Four polarized electrons on a sphere around a monopole

Four polarized electrons move on a continuous sphere of radius R = 3 bohr, pierced evenly by eight flux quanta (all Landau levels, no Zeeman term). In units of R and ħ²/mR², and with kinetic momenta π, H = Σ½πᵢ² + ΣV over six pairs, with V = 3/r along the chord r. E is the lowest level with L = 5.

Bounds are rounded outwards (lower ones down, upper ones up). Gaps come from the printed numbers.

Shells l = 4, 5, 6, 7, … have energies 2, 7, 13, 20, … This symmetry first occurs in the configuration (4)⁴, and has 1, 8, 13, 8, 10, 30, 7, … multiplets at kinetic energies 8, 13, 18, 19, 23, 24, 26, … So r ≤ 2 gives E ≥ 8 + 6 × 1.5 = 17.

In Legendre polynomials 1/r = ΣPₖ and r = 4/3 − (4/5)P₁ − (4/21)P₂ − (4/45)P₃ − (4/77)P₄ − … By exchange symmetry and angular momentum J, that state and the first of some other symmetries have these numbers of pairs.
pair | J | ⟨1/r⟩ = ⟨P₀⟩ + ⟨P₁⟩ + … | ⟨r⟩ | L = 5 | L = 3 | L = 7 | L = 8
(4)², antisymmetric | 1 | 1 − 19/25 + 119/275 − 49/275 + 7/143 + … = 228/425 | 3024/1615 | 8/15 | 5/6 | 1/10 | 19/30
(4)², antisymmetric | 3 | 1 − 14/25 + 334/3025 + 191/3025 − 73/1573 + … ≈ 0.57654 | 1.7568 | 322/165 | 47/33 | 628/495 | 364/495
(4)², antisymmetric | 5 | 1 − 1/5 − 133/605 + 49/605 + 581/20449 + … ≈ 0.67882 | 1.5269 | 47/39 | 13/6 | 529/234 | 337/234
(4)², antisymmetric | 7 | 1 + 8/25 − 392/3025 − 392/3025 − 784/20449 + … ≈ 1.0171 | 1.1157 | 991/429 | 52/33 | 339/143 | 1369/429
For L = 5, first order is 8 + 3 × (0.2861 + 1.1251 + 0.8181 + 2.3495), so E ≤ 21.737. Bazley's V ≥ Π(ΠV⁻¹Π)⁻¹Π, with Π projecting on this configuration, puts 1/⟨r⟩ for ⟨1/r⟩, giving 8 + 3 × (0.2848 + 1.1108 + 0.7893 + 2.0705) ≈ 20.766, but the untouched levels start at 13, so only that much is proved.

Projecting V + c on all products under a kinetic cut leaves the others above cut − 6c. For example 1/(V + 2.2) ≈ 0.216 − 0.0784P₁ − 0.0379P₂ − 0.0220P₃ − … Against Rayleigh–Ritz there, relative to the Coulomb shift 13.3:
cut | multiplets | c | lower | upper | gap | time
18 | 9 | 0 | 18.000 | 21.409 | 26% | 60 ms
23 | 30 | 0.2 | 21.245 | 21.357 | 0.84% | 0.16 s
29 | 79 | 1.2 | 21.289 | 21.338 | 0.37% | 0.41 s
35 | 176 | 2.2 | 21.304 | 21.332 | 0.21% | 1.3 s
At the last cut c = 0 would give 21.295. Altogether 21.304 ≤ E ≤ 21.332. In the trial state's main configurations, the projected (and trial) state has weight 0.945 (0.941) in (4)⁴, 0.050 (0.053) in (4)³(5) and 0.003 (0.004) in (4)²(5)², and its pairs average P₁ ≈ −0.201 (−0.201), P₂ ≈ −0.066 (−0.067) and P₃ ≈ −0.004 (−0.004).

The same method encloses those other symmetries' lowest levels.
symmetry | first in | first order | lowest level | against E
L = 3 | (4)⁴ | 8 + 3 × (0.4471 + 0.8211 + 1.4708 + 1.6027) ≈ 21.025 | [20.800, 20.842] | 0.462 to 0.532 below
L = 7 | (4)⁴ | 8 + 3 × (0.0536 + 0.7314 + 1.5346 + 2.4112) ≈ 22.192 | [21.720, 21.761] | 0.388 to 0.457 above
L = 8 | (4)⁴ | 8 + 3 × (0.3398 + 0.4240 + 0.9776 + 3.2457) ≈ 22.961 | [22.349, 22.391] | 1.017 to 1.087 above